Density-matrix bounds for H₂I⁺ as its I–H bonds stretch, (8e, 6o)

The model geometry is C2v, with these bond lengths in Å: each I–H 1.63. Angle: H1–I–H2 91°. From there I–H1 and I–H2 are set to r = 1.4, 1.63, 2, 2.4, 2.8, 3.3 and 4.1 Å, the pieces moving rigidly. At each point H is the Coulomb Hamiltonian of 8 electrons in the 6 natural orbitals of a ¹A₁ CASSCF/def2-SVP (core potential on I) solution, with 9 inner orbitals (4 a₁, 1 a₂, 2 b₁, 2 b₂) kept full. This finite model is defined by its integrals in double precision, and its lower bounds say nothing about the continuum.

Orbitals at 1.63 Å (C2v labels; main atomic weights):
1 (b₁): I 5pπ
2 (a₁): I 5s
3 (a₁): σ(I–H); I 5p 65%, H 1s 32%
4 (b₂): σ(I–H); I 5p 53%, H 1s 44%
5 (b₂): σ*(I–H); H 1s 51%, I 5p 45%
6 (a₁): σ*(I–H); H 1s 54%, I 5p 31%

E(r) is H's lowest singlet eigenvalue, in millihartree (mEh) from −297.465 hartree. The correlation energy will mean its depth below the restricted Hartree–Fock solution of H that is reached from Φ, the closed-shell determinant of these orbitals with most weight in that state. How do the lower bounds hold up along this path, and do MP2 or coupled cluster fall below them?

Energy bounds are rounded outwards (lower ones down, upper ones up), and MP2, CCSD and CCSD(T) energies towards E. The bounds' gaps, and the percentages that follow, come from the printed numbers.

⟨H⟩ is linear in the one- and two-electron density matrices (the moments), so its minimum under conditions that every state obeys is a lower bound, here certified in interval arithmetic. The minimizing moments are called the optimum. With annihilators a, occupations n = a†a and their total N, ⟨B†B⟩ ≥ 0 for any linear combination B of monomials aa (D), a†a† (Q) or a†a (G). For aaa (T1) or a†aa (T2), the three-electron terms cancel in ⟨B†B + BB†⟩ ≥ 0. The moments are spin-invariant, and obey the sum rules ⟨X(N − 8)⟩ = ⟨XS_z⟩ = 0 for X = 1 or a†a.

Full CI gives the trial state Ψ (¹A₁), which is numerically exact, so the gaps below are the lower bounds' own slack.
r | natural occupations | weight of Φ | correlation energy | E ≤
1.4 Å | 2.00 2.00 1.98 1.98 0.03 0.02 | 0.98 | 31.8 | 17.899
1.63 Å | 2.00 2.00 1.97 1.96 0.04 0.03 | 0.96 | 40.5 | −40.795
2 Å | 2.00 2.00 1.92 1.91 0.09 0.08 | 0.91 | 61.8 | 6.851
2.4 Å | 2.00 2.00 1.80 1.80 0.21 0.20 | 0.81 | 95.8 | 84.569
2.8 Å | 2.00 2.00 1.61 1.61 0.39 0.39 | 0.64 | 142 | 136.260
3.3 Å | 2.00 2.00 1.33 1.32 0.68 0.68 | 0.41 | 207 | 163.489
4.1 Å | 2.00 2.00 1.09 1.09 0.91 0.91 | 0.24 | 273 | 172.051

Lower bounds, with each gap as a share of the correlation energy:
r | DQ | DQG | DQG+T1 | DQG+T1+T2
1.4 Å | −0.51 (58%) | 16.862 (3.3%) | 17.400 (1.6%) | 17.895 (0.013%)
1.63 Å | −54.59 (34%) | −41.836 (2.6%) | −41.262 (1.2%) | −40.800 (0.012%)
2 Å | −27.0 (55%) | 5.288 (2.5%) | 6.333 (0.84%) | 6.836 (0.024%)
2.4 Å | 17.6 (70%) | 82.08 (2.6%) | 83.852 (0.75%) | 84.467 (0.11%)
2.8 Å | 25.3 (78%) | 132.64 (2.5%) | 135.217 (0.73%) | 136.076 (0.13%)
3.3 Å | −2.1 (80%) | 160.91 (1.2%) | 162.974 (0.25%) | 163.386 (0.050%)
4.1 Å | −29 (74%) | 171.715 (0.12%) | 172.021 (0.011%) | 172.042 (0.0033%)
mean seconds | 0.07 | 0.2 | 0.2 | 0.7

Next is the DQG optimum, uncertified. An eigenvalue is the least value of a condition's mean square over B with coefficients of norm 1 (– if above −10⁻⁵).
r | DQG gap | largest difference from Ψ's occupations | T1 eigenvalue | T2 eigenvalue | gap closed by T1
1.4 Å | 1.037 | 0.0015 | −0.0010 | −0.0022 | 52%
1.63 Å | 1.041 | 0.0023 | −0.0011 | −0.0026 | 55%
2 Å | 1.563 | 0.0037 | −0.0039 | −0.0075 | 67%
2.4 Å | 2.489 | 0.0062 | −0.017 | −0.028 | 71%
2.8 Å | 3.62 | 0.0031 | −0.029 | −0.050 | 71%
3.3 Å | 2.579 | 0.038 | −0.057 | −0.097 | 80%
4.1 Å | 0.336 | 0.028 | −0.074 | −0.13 | 91%

At 1.63 Å, Ψ has the leading weights |222200⟩ 0.963, |221111⟩ 0.016, |222020⟩ 0.0080 (digits are occupations of that point's natural orbitals, in order). The DQG optimum violates T1, for example on orbitals 3, 4 [σ(I–H)] and 6 [σ*(I–H)]. Take B₁ = a₆↑a₄↓a₄↑ and B₂ = a₆↑a₃↓a₃↑ (braces are anticommutators).
rounded mean of | Ψ | DQG
{B₁†, B₁} = n₄↑n₄↓n₆↑ + (1−n₄↑)(1−n₄↓)(1−n₆↑) = 1 − n₄↑ − n₄↓ − n₆↑ + n₄↑n₄↓ + n₄↑n₆↑ + n₄↓n₆↑ | 0.0126 | 0.0140
{B₂†, B₂} = n₃↑n₃↓n₆↑ + (1−n₃↑)(1−n₃↓)(1−n₆↑) | 0.0083 | 0.0053
{B₁†, B₂} = [n₆↑ + (1−n₆↑)]a†₄↑a†₄↓a₃↓a₃↑ = a†₄↑a†₄↓a₃↓a₃↑ | 0.0095 | 0.0094
In the last column the cross term's size exceeds the Cauchy–Schwarz limit √(0.0140×0.0053) = 0.0086. For B = B₁ − 2B₂, ⟨B†B + BB†⟩ = 0.0140 + 4×0.0053 − 4×0.0094 = −0.0024, against 0.0078 in Ψ. Alone, this 2×2 block gives E ≥ −41.750, closing 8.3% of the gap.

That optimum also violates T2, for example on orbitals 3, 4 [σ(I–H)] and 5, 6 [σ*(I–H)]. Take B₁ = a†₅↓a₆↑a₄↓ and B₂ = a†₆↓a₆↑a₃↓.
rounded mean of | Ψ | DQG
{B₁†, B₁} = n₄↓(1−n₅↓)n₆↑ + (1−n₄↓)n₅↓(1−n₆↑) = n₅↓ − n₄↓n₅↓ + n₄↓n₆↑ − n₅↓n₆↑ | 0.0126 | 0.0138
{B₂†, B₂} = n₃↓n₆↑(1−n₆↓) + (1−n₃↓)(1−n₆↑)n₆↓ | 0.0075 | 0.0057
{B₁†, B₂} = −[n₆↑ + (1−n₆↑)]a†₄↓a†₆↓a₅↓a₃↓ = −a†₄↓a†₆↓a₅↓a₃↓ | −0.0093 | −0.0098
In the last column the cross term's size exceeds the Cauchy–Schwarz limit √(0.0138×0.0057) = 0.0089. For B = 2B₁ + 3B₂, ⟨B†B + BB†⟩ = 4×0.0138 + 9×0.0057 − 12×0.0098 = −0.0111, against 0.0063 in Ψ. Alone, this 2×2 block gives E ≥ −41.769, closing 6.4% of the gap.

At 2.8 Å, where the DQG gap is largest in mEh, Ψ has the leading weights |222200⟩ 0.640, |221111⟩ 0.150, |222020⟩ 0.078. The DQG optimum violates T2, for example on orbitals 3 [σ(I–H)] and 5, 6 [σ*(I–H)]. Take B₁ = a†₆↓a₅↑a₃↑ and B₂ = a†₅↓a₆↑a₃↑.
rounded mean of | Ψ | DQG
{B₁†, B₁} = n₃↑n₅↑(1−n₆↓) + (1−n₃↑)(1−n₅↑)n₆↓ = n₆↓ + n₃↑n₅↑ − n₃↑n₆↓ − n₅↑n₆↓ | 0.155 | 0.165
{B₂†, B₂} = n₃↑(1−n₅↓)n₆↑ + (1−n₃↑)n₅↓(1−n₆↑) | 0.022 | 0.000
{B₁†, B₂} = −[n₃↑ + (1−n₃↑)]a†₅↑a†₅↓a₆↓a₆↑ = −a†₅↑a†₅↓a₆↓a₆↑ | −0.058 | −0.065
In the last column B₂ has a mean square of about zero, which by Cauchy–Schwarz leaves no room for such a cross term. For B = B₁ + 2B₂, ⟨B†B + BB†⟩ = 0.165 + 4×0.000 − 4×0.065 = −0.095, against 0.011 in Ψ. Alone, this 2×2 block gives E ≥ 133.69, closing 29% of the gap.

That optimum also violates T1, for example on orbitals 4 [σ(I–H)] and 5, 6 [σ*(I–H)]. Take B₁ = a₆↓a₆↑a₄↑ and B₂ = a₅↓a₅↑a₄↑.
rounded mean of | Ψ | DQG
{B₁†, B₁} = n₄↑n₆↑n₆↓ + (1−n₄↑)(1−n₆↑)(1−n₆↓) = 1 − n₄↑ − n₆↑ − n₆↓ + n₄↑n₆↑ + n₄↑n₆↓ + n₆↑n₆↓ | 0.156 | 0.165
{B₂†, B₂} = n₄↑n₅↑n₅↓ + (1−n₄↑)(1−n₅↑)(1−n₅↓) | 0.022 | 0.000
{B₁†, B₂} = [n₄↑ + (1−n₄↑)]a†₆↑a†₆↓a₅↓a₅↑ = a†₆↑a†₆↓a₅↓a₅↑ | 0.058 | 0.065
In the last column B₂ has a mean square of about zero, which by Cauchy–Schwarz leaves no room for such a cross term. For B = B₁ − 2B₂, ⟨B†B + BB†⟩ = 0.165 + 4×0.000 − 4×0.065 = −0.095, against 0.012 in Ψ. Alone, this 2×2 block gives E ≥ 133.64, closing 28% of the gap.

At 4.1 Å, Ψ has the leading weights |221111⟩ 0.247, |222200⟩ 0.239, |222020⟩ 0.184. The DQG optimum violates T1, for example on orbitals 3, 4 [σ(I–H)] and 6 [σ*(I–H)]. Take B₁ = a₆↑a₄↓a₄↑ and B₂ = a₆↑a₃↓a₃↑.
rounded mean of | Ψ | DQG
{B₁†, B₁} = n₄↑n₄↓n₆↑ + (1−n₄↑)(1−n₄↓)(1−n₆↑) = 1 − n₄↑ − n₄↓ − n₆↑ + n₄↑n₄↓ + n₄↑n₆↑ + n₄↓n₆↑ | 0.366 | 0.248
{B₂†, B₂} = n₃↑n₃↓n₆↑ + (1−n₃↑)(1−n₃↓)(1−n₆↑) | 0.000 | 0.000
{B₁†, B₂} = [n₆↑ + (1−n₆↑)]a†₄↑a†₄↓a₃↓a₃↑ = a†₄↑a†₄↓a₃↓a₃↑ | 0.005 | 0.122
For B = B₁ − 2B₂, the last column gives ⟨B†B + BB†⟩ = 0.248 + 4×0.000 − 4×0.122 = −0.240, against 0.346 in Ψ. Alone, this 2×2 block gives E ≥ 171.792, closing 23% of the gap.

MP2, CCSD (iterated from the CISD amplitudes) and CCSD(T) are floating-point values for the same H, on the restricted Hartree–Fock solution that Φ relaxes to. A value below a lower bound is marked with the first rung that shows it. A – means that the method was not run, the reference being too poor, or did not converge. Unmarked values lie above E.
r | HOMO–LUMO gap (hartree) | MP2 | CCSD | CCSD(T)
1.4 Å | 0.73 | 27.7 | 17.948 | 17.912
1.63 Å | 0.64 | −26.5 | −40.747 | −40.782
2 Å | 0.50 | 32.1 | 6.891 | 6.858
2.4 Å | 0.39 | 127.6 | 84.34 < DQG+T1+T2 | 84.376 < DQG+T1+T2
2.8 Å | 0.31 | 201.5 | 133.3 < DQG+T1 | 133.8 < DQG+T1
3.3 Å | 0.23 | 252.0 | 147.5 < DQG | 150.9 < DQG
4.1 Å | 0.11 | 262.2 | – | –
CCSD is below this H's exact energy at 2.4 Å, 2.8 Å and 3.3 Å, at 3.3 Å by at least 163.386 − 147.5 = 15.886 mEh (7.7% of the correlation energy). CCSD(T) is below this H's exact energy at 2.4 Å, 2.8 Å and 3.3 Å, at 3.3 Å by at least 163.386 − 150.9 = 12.486 mEh (6.0% of the correlation energy).

One point's lower bound and another's upper bound enclose E(4.1 Å) − E(1.63 Å), which the trial energies put at 212.846.
conditions | at least | at most | width over that
DQG | 171.715 − (−40.795) = 212.51 | 172.051 − (−41.836) = 213.887 | 0.65%
DQG+T1 | 172.021 − (−40.795) = 212.816 | 172.051 − (−41.262) = 213.313 | 0.23%
DQG+T1+T2 | 172.042 − (−40.795) = 212.837 | 172.051 − (−40.800) = 212.851 | 0.0066%
DQ proves that 1.63 Å is the lowest of these points in this orbital space.